Where Temple's bound loses for ¹A′, ³A′ and ³A″ in He₂H³⁺ (triangle with sides R and 3R/2 at 60°, R = 1.25 bohr)

Two electrons move in the continuum around fixed nuclei: H is a distance R from He(1) and He(2) is 3R/2 from it, at an angle of 60°, where R = 1.25. In atomic units Ĥ = h₁ + h₂ + 1/r₁₂, with h = −∇²/2 − 1/r_H − 2/r_He(1) − 2/r_He(2). Energies omit the nuclear repulsion, 2/1.25 + 2/1.654 + 4/1.875 ≈ 4.943. The point group is Cs, with H at (0.90, 0, 0), He(1) at (0.03, −0.90, 0) and He(2) at (−0.49, 0.90, 0). In each of the sectors ¹A′ (totally symmetric), ³A′ and ³A″ (transforming like z), the levels are E₀ ≤ E₁ ≤ …, with each multiplet counted once. How is a trial function's residual spread over kinetic energy, and what does weighting it gain?

Bounds are rounded outwards (lower ones and ρ down, upper ones up), and gaps and percentages come from the printed numbers. Gaps, w and w·m are rounded up, and shares of ‖r‖² down.

Certified lower bounds on the levels of h include −4.098 (1a′), −3.468 (2a′), −2.414 (3a′), −2.024 (1a″) and −1.362 (2a″). Their sums bound the levels of Ĥ, as the repulsion is positive. Bazley's projection, 1/r₁₂ ≥ (Q r₁₂ Q)⁻¹ with Q spanned by the pairs of 40 orbitals, restores part of it:

sector | some low configurations without repulsion | Bazley's E₀ ≥ | Bazley's E₁ ≥
¹A′ | (1a′)² −8.196, 1a′ 2a′ −7.566, (2a′)² −6.936 | −7.365 | −6.550
³A′ | 1a′ 2a′ −7.566, 1a′ 3a′ −6.512, 2a′ 3a′ −5.882 | −7.009 | −5.918
³A″ | 1a′ 1a″ −6.122, 2a′ 1a″ −5.492, 1a′ 2a″ −5.460 | −5.574 | −5.046

For a normalized ψ of K symmetrized correlated Gaussians, λ = ⟨Ĥ⟩ is an upper bound and r = (Ĥ − λ)ψ is the residual. If λ < ρ ≤ E₁, then (Ĥ − E₀)(Ĥ − ρ) ≥ 0, which gives Temple's E₀ ≥ λ − ‖r‖²/(ρ − λ). Even with half its kinetic energy, h is certified to stay above −6.3. So with T the electrons' kinetic energy and any s > 0, Ĥ + c ≥ (T + s)/2 for c = 12.6 + s/2. Dividing the product by Ĥ + c discounts the residual's short wavelengths, and gives the weighted bound E₀ ≥ λ − μ(ρ + c)/(ρ − λ) for a certified μ ≥ 2⟨r|(T + s)⁻¹|r⟩. Both norms are rounded up far enough to cover the rounding of λ.

Both norms come from m(t) = ⟨r|exp(−tT)|r⟩, in which kinetic energies above about 1/t are damped: ‖r‖² = m(0), and μ must be at least 2∫exp(−st)m(t)dt over t > 0. That integrand is convex, so trapezoids overestimate it, and any μ ≥ Σ w·m will do. The weight w is exp(−st) times the lengths of the intervals beside t, with 2/s for the unbounded one. Each sector's first table has m for several bases, and that sum for the largest, all rounded up. Its second compares some smaller bases' gaps with their error, estimated by the height δ of their λ above the best one.

¹A′ has ρ = −6.55, s = 2 and c = 13.6:

t | m, K = 16 | m, K = 64 | m, K = 256 | w | w·m
0 | 3.71 | 0.881 | 0.136 | 2.00×10⁻⁵ | 2.72×10⁻⁶
2×10⁻⁵ | not computed | not computed | 0.00619 | 0.000100 | 6.19×10⁻⁷
0.0001 | not computed | 0.150 | 0.00198 | 0.000480 | 9.51×10⁻⁷
0.0005 | 1.48 | 0.0564 | 0.000655 | 0.00190 | 1.25×10⁻⁶
0.002 | 0.633 | 0.0210 | 0.000279 | 0.00947 | 2.65×10⁻⁶
0.01 | 0.193 | 0.00562 | 9.42×10⁻⁵ | 0.0471 | 4.44×10⁻⁶
0.05 | 0.0451 | 0.00151 | 2.17×10⁻⁵ | 0.172 | 3.74×10⁻⁶
0.2 | 0.00770 | 0.000273 | 3.20×10⁻⁶ | 0.637 | 2.04×10⁻⁶
1 | 0.000628 | 1.25×10⁻⁵ | 1.52×10⁻⁷ | 0.244 | 3.71×10⁻⁸

The sum is at most 1.85×10⁻⁵. With μ = 1.85×10⁻⁵ and λ = −7.336465 the gap is 1.85×10⁻⁵·7.05/0.786465 ≤ 0.000166, against Temple's 0.136/0.786465 ≤ 0.173. So E₀ ∈ [−7.336631, −7.336465].

K | λ | δ | ‖r‖² | μ | Temple gap/δ | weighted gap/δ
2 | −6.955 | 0.381 | 7.96 | 0.656 | 52 | 30
4 | −7.191 | 0.145 | 7.50 | 0.265 | 81 | 20
8 | −7.284 | 0.0525 | 5.11 | 0.106 | 133 | 19
16 | −7.321 | 0.0155 | 3.71 | 0.0327 | 310 | 19
32 | −7.3335 | 0.00297 | 2.02 | 0.00743 | 868 | 23

³A′ has ρ = −5.918, s = 2 and c = 13.6:

t | m, K = 16 | m, K = 64 | m, K = 256 | w | w·m
0 | 3.42 | 0.790 | 0.124 | 5.00×10⁻⁶ | 6.20×10⁻⁷
5×10⁻⁶ | not computed | not computed | 0.00669 | 2.00×10⁻⁵ | 1.34×10⁻⁷
2×10⁻⁵ | not computed | not computed | 0.00286 | 9.50×10⁻⁵ | 2.72×10⁻⁷
0.0001 | not computed | 0.0792 | 0.00102 | 0.000480 | 4.90×10⁻⁷
0.0005 | 0.904 | 0.0282 | 0.000374 | 0.00190 | 7.11×10⁻⁷
0.002 | 0.318 | 0.00926 | 0.000155 | 0.00947 | 1.47×10⁻⁶
0.01 | 0.101 | 0.00248 | 4.84×10⁻⁵ | 0.0471 | 2.28×10⁻⁶
0.05 | 0.0260 | 0.000607 | 9.83×10⁻⁶ | 0.172 | 1.70×10⁻⁶
0.2 | 0.00365 | 0.000102 | 1.41×10⁻⁶ | 0.637 | 8.99×10⁻⁷
1 | 0.000171 | 5.09×10⁻⁶ | 8.49×10⁻⁸ | 0.244 | 2.08×10⁻⁸

The sum is at most 8.60×10⁻⁶. With μ = 8.60×10⁻⁶ and λ = −6.9989248 the gap is 8.60×10⁻⁶·7.682/1.0809248 ≤ 0.0000612, against Temple's 0.124/1.0809248 ≤ 0.115. So E₀ ∈ [−6.9989860, −6.9989248].

K | λ | δ | ‖r‖² | μ | Temple gap/δ | weighted gap/δ
2 | −6.636 | 0.363 | 9.72 | 0.576 | 37 | 17
4 | −6.901 | 0.0979 | 7.94 | 0.183 | 83 | 15
8 | −6.968 | 0.0309 | 5.42 | 0.0578 | 167 | 14
32 | −6.9972 | 0.00172 | 1.61 | 0.00386 | 867 | 16
64 | −6.99872 | 0.000205 | 0.790 | 0.000547 | 3566 | 19

³A″ has ρ = −5.046, s = 2 and c = 13.6:

t | m, K = 16 | m, K = 64 | m, K = 256 | w | w·m
0 | 1.60 | 0.491 | 0.0959 | 2.00×10⁻⁵ | 1.92×10⁻⁶
2×10⁻⁵ | not computed | not computed | 0.00963 | 0.000100 | 9.63×10⁻⁷
0.0001 | not computed | 0.0981 | 0.00449 | 0.000480 | 2.16×10⁻⁶
0.0005 | 0.537 | 0.0383 | 0.00166 | 0.00190 | 3.16×10⁻⁶
0.002 | 0.212 | 0.0159 | 0.000718 | 0.00947 | 6.80×10⁻⁶
0.01 | 0.0747 | 0.00530 | 0.000256 | 0.0471 | 1.21×10⁻⁵
0.05 | 0.0236 | 0.00140 | 6.92×10⁻⁵ | 0.172 | 1.20×10⁻⁵
0.2 | 0.00507 | 0.000242 | 1.16×10⁻⁵ | 0.637 | 7.39×10⁻⁶
1 | 0.000330 | 1.60×10⁻⁵ | 6.44×10⁻⁷ | 0.244 | 1.58×10⁻⁷

The sum is at most 4.67×10⁻⁵. With μ = 4.67×10⁻⁵ and λ = −5.563872 the gap is 4.67×10⁻⁵·8.554/0.517872 ≤ 0.000772, against Temple's 0.0959/0.517872 ≤ 0.186. So E₀ ∈ [−5.564644, −5.563872].

K | λ | δ | ‖r‖² | μ | Temple gap/δ | weighted gap/δ
1 | −5.151 | 0.413 | 3.23 | 0.465 | 74 | 92
2 | −5.359 | 0.205 | 4.01 | 0.227 | 62 | 30
4 | −5.482 | 0.0819 | 3.76 | 0.140 | 105 | 34
8 | −5.536 | 0.0279 | 2.54 | 0.0471 | 186 | 29
32 | −5.5621 | 0.00177 | 0.858 | 0.00377 | 939 | 35

At most 2.72 m(t) of ‖r‖² can lie at kinetic energies T < 1/t, so the rest lies higher. That share is shown for the largest basis, using a lower bound on its ‖r‖². The table also gives the factors by which the error and the two norms fall as K grows, and the enclosure's width relative to the ionization energy (the ion's ground energy, from a separate trial function, less this level's upper bound: −4.095 + 7.336 = 3.241 for ¹A′, −4.095 + 6.998 = 2.903 for ³A′, −4.095 + 5.563 = 1.468 for ³A″).

sector | share of ‖r‖² | K | δ falls by | μ by | ‖r‖² by | width | seconds for the largest basis
¹A′ | 1 − 2.72·0.00619/0.135 ≥ 87% at T > 50000 | 8 → 32 | 18 | 14 | 2.5 | 0.0051% | 29
³A′ | 1 − 2.72·0.00669/0.123 ≥ 85% at T > 200000 | 8 → 64 | 151 | 106 | 6.9 | 0.0021% | 33
³A″ | 1 − 2.72·0.00963/0.0955 ≥ 72% at T > 50000 | 4 → 32 | 46 | 37 | 4.4 | 0.053% | 46